Bazley against Temple for masses 2, 1 and ∞ and charges −1, −1 and 3

In the 3D continuum (ħ = 1), three particles with masses 2, 1 and ∞ and charges −1, −1 and 3 have
H = p₁²/4 + p₂²/2 + 1/r₁₂ − 3/r₁₃ − 3/r₂₃.
E is the bottom of the spectrum, with particle 3 fixed.

Final and intermediate bounds are rounded outwards (lower ones down, upper ones up). Gaps come from the printed bounds.

1. Bazley's projection. Without 1/r₁₂ the ground state is exp(−6r₁₃ − 3r₂₃), at −9 − 9/2 = −27/2, and the next level is 27/8 higher. That alone gives E ≥ −13.5. The bare ground state has ⟨r₁₂⟩ = 3/12 + 3/6 − (3·6² + 7·6·3 + 3·3²)/(2·9³) = 185/324, so by Cauchy–Schwarz 1/r₁₂ is at least 1/(185/324) times its projector. That lifts this one state and leaves the next level where it is.
E ≥ −27/2 + min(1/(185/324), 27/8) = −4347/370 ≥ −11.749. It also shows that H's second level is at least −10.125.

2. Unscreened exponents. For ψ = exp(−6r₁₃ − 3r₂₃),
Hψ/ψ = −13.5 + 1/r₁₂.
1/r₁₃ has mean and standard deviation 6, and 1/r₂₃ has 3, independently. Particle 2's cloud has the potential 1/r − (3 + 1/r)e^(−6r), and ⟨1/r₁₂²⟩ = ∫k dk/((1 + k²/144)(1 + k²/36))².
⟨1/r₁₂⟩ = 6·3·(6² + 3·6·3 + 3²)/9³ ≈ 2.444444
⟨1/r₁₂²⟩ = 2·18²·45/27² − 8·18⁴·ln(6/3)/27³ ≈ 10.42572, so Var(1/r₁₂) ≈ 4.4504
⟨1/(r₁₂r₁₃)⟩ = 6²·3·12/9² = 16, so their covariance is about 1.3333
⟨1/(r₁₂r₂₃)⟩ = 3²·6·15/9² = 10, so their covariance is about 2.6667
H's mean is −13.5 + 2.444444, between −11.056 and −11.055, so E ≤ −11.055. Its variance, about 4.4504, is at most 4.451.
Temple's inequality, mean − variance/(second level − mean), gives E ≥ −11.056 − 4.451/(11.055 − 10.125) ≥ −15.843.

3. Screened exponents. For ψ = exp(−5.9r₁₃ − 2.3r₂₃),
Hψ/ψ = −11.3475 − 0.05/r₁₃ − 0.7/r₂₃ + 1/r₁₂.
1/r₁₃ has mean and standard deviation 5.9, and 1/r₂₃ has 2.3, independently.
⟨1/r₁₂⟩ = 5.9·2.3·(5.9² + 3·5.9·2.3 + 2.3²)/8.2³ ≈ 1.988856
⟨1/r₁₂²⟩ = 2·13.57²·40.1/29.52² − 8·13.57⁴·ln(5.9/2.3)/29.52³ ≈ 7.013173, so Var(1/r₁₂) ≈ 3.0576
⟨1/(r₁₂r₁₃)⟩ = 5.9²·2.3·10.5/8.2² ≈ 12.50240, so their covariance is about 0.76815
⟨1/(r₁₂r₂₃)⟩ = 2.3²·5.9·14.1/8.2² ≈ 6.544841, so their covariance is about 1.9705
H's mean is −11.3475 − 0.05·5.9 − 0.7·2.3 + 1.988856, between −11.264 and −11.263, so E ≤ −11.263. Its variance, about (0.05·5.9)² + (0.7·2.3)² + 3.0576 − 0.1·0.76815 − 1.4·1.9705, is at most 2.902.
Temple's inequality gives E ≥ −11.264 − 2.902/(11.263 − 10.125) ≥ −13.815.

Result: −11.749 ≤ E ≤ −11.263. Relative to the trial state's total binding, 11.263, the gaps are 19.9% (no repulsion), 4.3% (Bazley), 40.7% (Temple, unscreened exponents) and 22.7% (Temple, screened exponents). A large basis gives −11.310 (uncertified), 0.439 above the lower bound and 0.047 below the upper. By Eckart's inequality, the ground state's weight in exp(−5.9r₁₃ − 2.3r₂₃) is at least (11.263 − 10.125)/(11.749 − 10.125) ≥ 0.70.

Second case. Three particles with masses 2, 1 and ∞ and charges −1/2, −1 and 3 have
H = p₁²/4 + p₂²/2 + 1/(2r₁₂) − 3/(2r₁₃) − 3/r₂₃.

1. Bazley's projection. Without 1/(2r₁₂) the ground state is exp(−3r₁₃ − 3r₂₃), at −9/4 − 9/2 = −27/4, and the next level is 27/16 higher. That alone gives E ≥ −6.75. The bare ground state has ⟨r₁₂⟩ = 35/(16·3) = 35/48, so by Cauchy–Schwarz 1/(2r₁₂) is at least (1/2)/(35/48) times its projector.
E ≥ −27/4 + min((1/2)/(35/48), 27/16) = −849/140 ≥ −6.0643. It also shows that H's second level is at least −5.0625.

2. Unscreened exponents. For ψ = exp(−3r₁₃ − 3r₂₃),
Hψ/ψ = −6.75 + 1/(2r₁₂).
1/r₁₃ has mean and standard deviation 3, and 1/r₂₃ has 3, independently.
⟨1/r₁₂⟩ = 5·3/8 = 1.875
⟨1/r₁₂²⟩ = 2·3²/3 = 6, so Var(1/r₁₂) ≈ 2.4844
⟨1/(r₁₂r₁₃)⟩ = ⟨1/(r₁₂r₂₃)⟩ = 3·3²/4 = 6.75, so each covariance is about 1.125
H's mean is −6.75 + (1/2)·1.875, or −5.8125, so E ≤ −5.8125. Its variance, about (1/4)·2.4844, is at most 0.6211.
Temple's inequality, mean − variance/(second level − mean), gives E ≥ −5.8125 − 0.6211/(5.8125 − 5.0625) ≥ −6.6407.

3. Screened exponents. For ψ = exp(−2.7r₁₃ − 2.9r₂₃),
Hψ/ψ = −6.0275 − 0.15/r₁₃ − 0.1/r₂₃ + 1/(2r₁₂).
1/r₁₃ has mean and standard deviation 2.7, and 1/r₂₃ has 2.9, independently.
⟨1/r₁₂⟩ = 2.7·2.9·(2.7² + 3·2.7·2.9 + 2.9²)/5.6³ ≈ 1.74732
⟨1/r₁₂²⟩ = 2·7.83²·15.7/1.12² − 8·7.83⁴·ln(2.9/2.7)/1.12³ ≈ 5.21201, so Var(1/r₁₂) ≈ 2.1589
⟨1/(r₁₂r₁₃)⟩ = 2.7²·2.9·8.5/5.6² ≈ 5.73018, so their covariance is about 1.0124
⟨1/(r₁₂r₂₃)⟩ = 2.9²·2.7·8.3/5.6² ≈ 6.00982, so their covariance is about 0.94259
H's mean is −6.0275 − 0.15·2.7 − 0.1·2.9 + (1/2)·1.74732, between −5.8489 and −5.8488, so E ≤ −5.8488. Its variance, about (0.15·2.7)² + (0.1·2.9)² + (1/4)·2.1589 − 0.15·1.0124 − 0.1·0.94259, is at most 0.5418.
Temple's inequality gives E ≥ −5.8489 − 0.5418/(5.8488 − 5.0625) ≥ −6.5380.

4. Retuned exponents, aimed at Temple's bound. For ψ = exp(−2.8r₁₃ − 2.93r₂₃),
Hψ/ψ = −6.25245 − 0.1/r₁₃ − 0.07/r₂₃ + 1/(2r₁₂).
1/r₁₃ has mean and standard deviation 2.8, and 1/r₂₃ has 2.93, independently.
⟨1/r₁₂⟩ = 2.8·2.93·(2.8² + 3·2.8·2.93 + 2.93²)/5.73³ ≈ 1.78952
⟨1/r₁₂²⟩ = 2·8.204²·16.4249/0.7449² − 8·8.204⁴·ln(2.93/2.8)/0.7449³ ≈ 5.46596, so Var(1/r₁₂) ≈ 2.2636
⟨1/(r₁₂r₁₃)⟩ = 2.8²·2.93·8.66/5.73² ≈ 6.05888, so their covariance is about 1.0482
⟨1/(r₁₂r₂₃)⟩ = 2.93²·2.8·8.53/5.73² ≈ 6.24501, so their covariance is about 1.0017
H's mean is −6.25245 − 0.1·2.8 − 0.07·2.93 + (1/2)·1.78952, between −5.8428 and −5.8427, so E ≤ −5.8427. Its variance, about (0.1·2.8)² + (0.07·2.93)² + (1/4)·2.2636 − 0.1·1.0482 − 0.07·1.0017, is at most 0.5115.
Temple's inequality gives E ≥ −5.8428 − 0.5115/(5.8427 − 5.0625) ≥ −6.4985.

Result: −6.0643 ≤ E ≤ −5.8488. Relative to the trial state's total binding, 5.8488, the gaps are 15.4% (no repulsion), 3.7% (Bazley), 13.5% (Temple, unscreened exponents), 11.8% (Temple, screened exponents) and 11.1% (Temple, retuned exponents). A large basis gives −5.8703 (uncertified). By Eckart's inequality, the ground state's weight in exp(−2.7r₁₃ − 2.9r₂₃) is at least (5.8488 − 5.0625)/(6.0643 − 5.0625) ≥ 0.78.

Third case. Three particles with masses 2, 1 and ∞ and charges −3/4, −1 and 3 have
H = p₁²/4 + p₂²/2 + 3/(4r₁₂) − 9/(4r₁₃) − 3/r₂₃.

1. Bazley's projection. Without 3/(4r₁₂) the ground state is exp(−9r₁₃/2 − 3r₂₃), at −81/16 − 9/2 = −153/16, and the next level is 27/8 higher. That alone gives E ≥ −9.563. The bare ground state has ⟨r₁₂⟩ = 3/9 + 3/6 − (3·(9/2)² + 7·(9/2)·3 + 3·3²)/(2·(15/2)³) = 463/750, so by Cauchy–Schwarz 3/(4r₁₂) is at least (3/4)/(463/750) times its projector.
E ≥ −153/16 + min((3/4)/(463/750), 27/8) ≥ −8.348. It also shows that H's second level is at least −6.188.

2. Unscreened exponents. For ψ = exp(−4.5r₁₃ − 3r₂₃),
Hψ/ψ = −9.5625 + 3/(4r₁₂).
1/r₁₃ has mean and standard deviation 4.5, and 1/r₂₃ has 3, independently. Particle 2's cloud has the potential 1/r − (3 + 1/r)e^(−6r), and ⟨1/r₁₂²⟩ = ∫k dk/((1 + k²/81)(1 + k²/36))².
⟨1/r₁₂⟩ = 4.5·3·(4.5² + 3·4.5·3 + 3²)/7.5³ = 2.232
⟨1/r₁₂²⟩ = 2·13.5²·29.25/11.25² − 8·13.5⁴·ln(4.5/3)/11.25³ ≈ 8.57048, so Var(1/r₁₂) ≈ 3.5887
⟨1/(r₁₂r₁₃)⟩ = 4.5²·3·10.5/7.5² = 11.34, so their covariance is about 1.296
⟨1/(r₁₂r₂₃)⟩ = 3²·4.5·12/7.5² = 8.64, so their covariance is about 1.944
H's mean is −9.5625 + (3/4)·2.232, between −7.889 and −7.888, so E ≤ −7.888. Its variance, about (9/16)·3.5887, is at most 2.019.
Temple's inequality, mean − variance/(second level − mean), gives E ≥ −7.889 − 2.019/(7.888 − 6.188) ≥ −9.077.

3. Screened exponents. For ψ = exp(−4.3r₁₃ − 2.6r₂₃),
Hψ/ψ = −8.0025 − 0.1/r₁₃ − 0.4/r₂₃ + 3/(4r₁₂).
1/r₁₃ has mean and standard deviation 4.3, and 1/r₂₃ has 2.6, independently.
⟨1/r₁₂⟩ = 4.3·2.6·(4.3² + 3·4.3·2.6 + 2.6²)/6.9³ ≈ 2.000774
⟨1/r₁₂²⟩ = 2·11.18²·25.25/11.73² − 8·11.18⁴·ln(4.3/2.6)/11.73³ ≈ 6.915159, so Var(1/r₁₂) ≈ 2.9121
⟨1/(r₁₂r₁₃)⟩ = 4.3²·2.6·9.5/6.9² ≈ 9.592586, so their covariance is about 0.98926
⟨1/(r₁₂r₂₃)⟩ = 2.6²·4.3·11.2/6.9² ≈ 6.838093, so their covariance is about 1.6361
H's mean is −8.0025 − 0.1·4.3 − 0.4·2.6 + (3/4)·2.000774, between −7.972 and −7.971, so E ≤ −7.971. Its variance, about (0.1·4.3)² + (0.4·2.6)² + (9/16)·2.9121 − 0.15·0.98926 − 0.6·1.6361, is at most 1.775.
Temple's inequality gives E ≥ −7.972 − 1.775/(7.971 − 6.188) ≥ −8.968.

4. Retuned exponents, aimed at Temple's bound. For ψ = exp(−4.4r₁₃ − 2.8r₂₃),
Hψ/ψ = −8.76 − 0.05/r₁₃ − 0.2/r₂₃ + 3/(4r₁₂).
1/r₁₃ has mean and standard deviation 4.4, and 1/r₂₃ has 2.8, independently.
⟨1/r₁₂⟩ = 4.4·2.8·(4.4² + 3·4.4·2.8 + 2.8²)/7.2³ ≈ 2.117764
⟨1/r₁₂²⟩ = 2·12.32²·27.2/11.52² − 8·12.32⁴·ln(4.4/2.8)/11.52³ ≈ 7.730070, so Var(1/r₁₂) ≈ 3.2451
⟨1/(r₁₂r₁₃)⟩ = 4.4²·2.8·10/7.2² ≈ 10.45679, so their covariance is about 1.1386
⟨1/(r₁₂r₂₃)⟩ = 2.8²·4.4·11.6/7.2² ≈ 7.719012, so their covariance is about 1.7893
H's mean is −8.76 − 0.05·4.4 − 0.2·2.8 + (3/4)·2.117764, between −7.952 and −7.951, so E ≤ −7.951. Its variance, about (0.05·4.4)² + (0.2·2.8)² + (9/16)·3.2451 − 0.075·1.1386 − 0.3·1.7893, is at most 1.566.
Temple's inequality gives E ≥ −7.952 − 1.566/(7.951 − 6.188) ≥ −8.841.

Result: −8.348 ≤ E ≤ −7.971. Relative to the trial state's total binding, 7.971, the gaps are 20.0% (no repulsion), 4.7% (Bazley), 13.9% (Temple, unscreened exponents), 12.5% (Temple, screened exponents) and 10.9% (Temple, retuned exponents). A large basis gives −8.010 (uncertified). By Eckart's inequality, the ground state's weight in exp(−4.3r₁₃ − 2.6r₂₃) is at least (7.971 − 6.188)/(8.348 − 6.188) ≥ 0.82.